Moment hierarchy for the spin-1/2 XXZ model in a field on a bond-depleted body-centred cubic lattice, J = (1, 0.6), Δ = 0.5, h = 2.5

Spins 1/2 with Pauli matrices X, Y, Z sit on an infinite body-centred cubic lattice with 1/2 of its bonds removed. Its 3D cell has six sites (A1 to A3, B1 to B3), and B3(0,0,−1) is B3 shifted by (0,0,−1) cells. Each cell's twelve bonds form two symmetry classes:
class 1, J₁ = 1: A1–B1, A1–B2, A2–B1, A2–B3(0,0,−1), A3–B2, A3–B3 (making chains)
class 2, J₂ = 0.6: A1–B1(0,1,0), A1–B2(1,0,0), A2–B1(0,1,0), A2–B3(−1,−1,−1), A3–B2(1,0,0), A3–B3(−1,−1,0) (making chains)
H = Σ J (XᵢXⱼ + YᵢYⱼ + Δ ZᵢZⱼ) − h Σ Zᵢ counts each bond once, with Δ = 0.5 and h = 2.5. Bound the ground-state energy per site, e.

Bounds and proved ranges are rounded outwards (lower ends down, upper ends up). Gaps and percentages come from the printed numbers.

Let t₁, t₂ be the means of ⟨XX + YY⟩ over each class, z₁, z₂ those of ⟨ZZ⟩ over each class and m(A), m(B) those of ⟨Z⟩ over each letter's sites. Then e = t₁ + 0.6 t₂ + 0.5 z₁ + 0.3 z₂ − 1.25 m(A) − 1.25 m(B). Averaged over spin rotations about z, a bond has ⟨XX⟩ = ⟨YY⟩ = t/2. Let each bond take the field 0.78125 |J| from an A site and 0.78125 |J| from a B site. One bond splits into blocks with ZZ = −1 and 1, with levels −2.5, 1.5, −1.0625, 2.0625 in class 1; −1.5, 0.9, −0.6375, 1.2375 in class 2. Term by term, e ≥ −2.5 − 1.5 = −4.0000.

Any state bounds e from above. These repeat a unit along the given cell vectors, perhaps with commuting or disjoint gates on top, so that interval arithmetic can evaluate them on the infinite lattice.
optimized unit | repeated by | e ≤
six unentangled spins | (1,0,0) (0,1,0) (0,0,1) | −2.2510
six spins with 12 commuting gates exp(−iθSᶻSᶻ), one a bond, in local axes | (1,0,0) (0,1,0) (0,0,1) | −2.4067
one 14-site and one 10-site cluster | (2,2,0) (1,0,1) (0,1,1) | −2.3702
one 14-site and one 10-site cluster joined by six 4-site gates | (2,2,0) (1,0,1) (0,1,1) | −2.4139

The matrix ⟨P†Q⟩ over any list of operators is positive semidefinite in every state. A ground state averaged over symmetries keeps its energy, so entries can be equated under translations and 6 point operations, and many vanish or coincide by spin symmetries and time reversal. Optimizing over the remaining entries, or moments, is a semidefinite program, whose dual certificate is verified in interval arithmetic. Lists are centred on A1 and B1, with 1 included, and reach is the sum of an operator's sites' distances from the centre, in bonds. For example, with A1, B1, B1(0,1,0), B2 as sites 0 to 3, the matrix's real part includes
P \ Q | X₀ | X₁ | X₂ | iZ₀Y₂ | iZ₀Y₃
X₀ | 1 | (1/2)t₁ | (1/2)t₂ | (1/2)t₂ | (1/2)t₁
X₁ | (1/2)t₁ | 1 | ⟨X₁X₂⟩ | 0 | 0
X₂ | (1/2)t₂ | ⟨X₁X₂⟩ | 1 | −z₂ | 0
iZ₀Y₂ | (1/2)t₂ | 0 | −z₂ | 1 | ⟨Y₂Y₃⟩
iZ₀Y₃ | (1/2)t₁ | 0 | 0 | ⟨Y₂Y₃⟩ | 1

rung | operators added (how many at each centre) | moments | e ≥ | relative gap to −2.4139 | seconds
1 | X, Y, Z to reach 1 (15+15); H's own bond strings to reach 1 (12+12) | 40 | −2.7690 | 15% | <0.1
2 | X, Y, Z to reach 2 (45+45) | 174 | −2.7688 | 15% | <0.1
3 | other Pauli strings on bonds to reach 1 (24+24) | 238 | −2.6125 | 8.2% | <0.1
4 | products of spins two steps apart to reach 2 (144+144) | 1040 | −2.5284 | 4.7% | 0.7
5 | three-spin products to reach 2 (162+162) | 1078 | −2.5152 | 4.2% | 1
6 | H's own bond strings to reach 3 (48+48); other Pauli strings on bonds to reach 3 (96+96) | 3998 | −2.5106 | 4.0% | 17
Three-spin products live on connected triples.

Starting from rung 5's −2.5152, each group of operators is either dropped or extended by one shell, and the extensions' gains were used to choose rung 6:
operators | e ≥ if dropped | next reach (how many) | moments | e ≥ if extended
X, Y, Z | −2.5164 | not run | – | –
H's own bond strings | −2.5152 | 3 (48+48) | 2358 | −2.5123
other Pauli strings on bonds | −2.5163 | 3 (96+96) | 2798 | −2.5117
products of spins two steps apart | −2.5487 | not run | – | –
three-spin products | −2.5284 | not run | – | –
Dropping products of spins two steps apart costs most, 0.0335 or 33% of that rung's gap. Of the extensions that were run, that of other Pauli strings on bonds gains most, 0.0035 or 3.5% of that rung's gap. Adding other Pauli strings on bonds gained 0.1563 at first, but only 0.0011 of that is lost by dropping them now.

Rung 6 raises the −4.0000 found by hand to −2.5106, with a separate certificate that isn't printed. So −2.5106 ≤ e ≤ −2.4139, which is 0.1629 to 0.2596 below the unentangled state's −2.2510. Minimizing and maximizing a mean under rung 5 and e ≤ −2.4139 bounds it too.
symmetry-averaged mean | rung 6, uncertified | best trial state | proved range
t₁ | −0.982 | −0.927 | −1.202 to −0.705
t₂ | −0.850 | −0.758 | −1.082 to −0.518
z₁ | −0.050 | 0.009 | not run
z₂ | 0.035 | 0.117 | not run
m(A) | 0.399 | 0.428 | not run
m(B) | 0.405 | 0.429 | 0.062 to 0.674
XX on A1–A2 (2 steps) | 0.409 | not run | 0.184 to 0.581
XX on A1–A1(1,0,0) (2 steps) | 0.378 | not run | 0.137 to 0.527
XX on A1–B3 (3 steps) | −0.390 | not run | −0.577 to 0.052
XX on A1–B1(1,1,0) (3 steps) | −0.392 | not run | not run
XX on A1–A2(1,0,0) (4 steps) | 0.389 | not run | not run

At other values of h, rung 5 and a state with commuting gates, its repeating unit and angles chosen afresh for each row, give these bounds, beside some of the rung's uncertified means:
h | e ≥ | e ≤ | relative gap | m(A) | m(B) | XX on A1–A2
1 | −2.1210 | −1.9745 | 7.4% | 0.13 | 0.14 | 0.43
1.5 | −2.2096 | −2.0742 | 6.5% | 0.22 | 0.22 | 0.43
2 | −2.3402 | −2.2172 | 5.5% | 0.30 | 0.31 | 0.42
3 | −2.7386 | −2.6464 | 3.5% | 0.50 | 0.50 | 0.38
3.5 | −3.0149 | −2.9408 | 2.5% | 0.61 | 0.61 | 0.33
4.5 | −3.7402 | −3.7139 | 0.71% | 0.86 | 0.86 | 0.14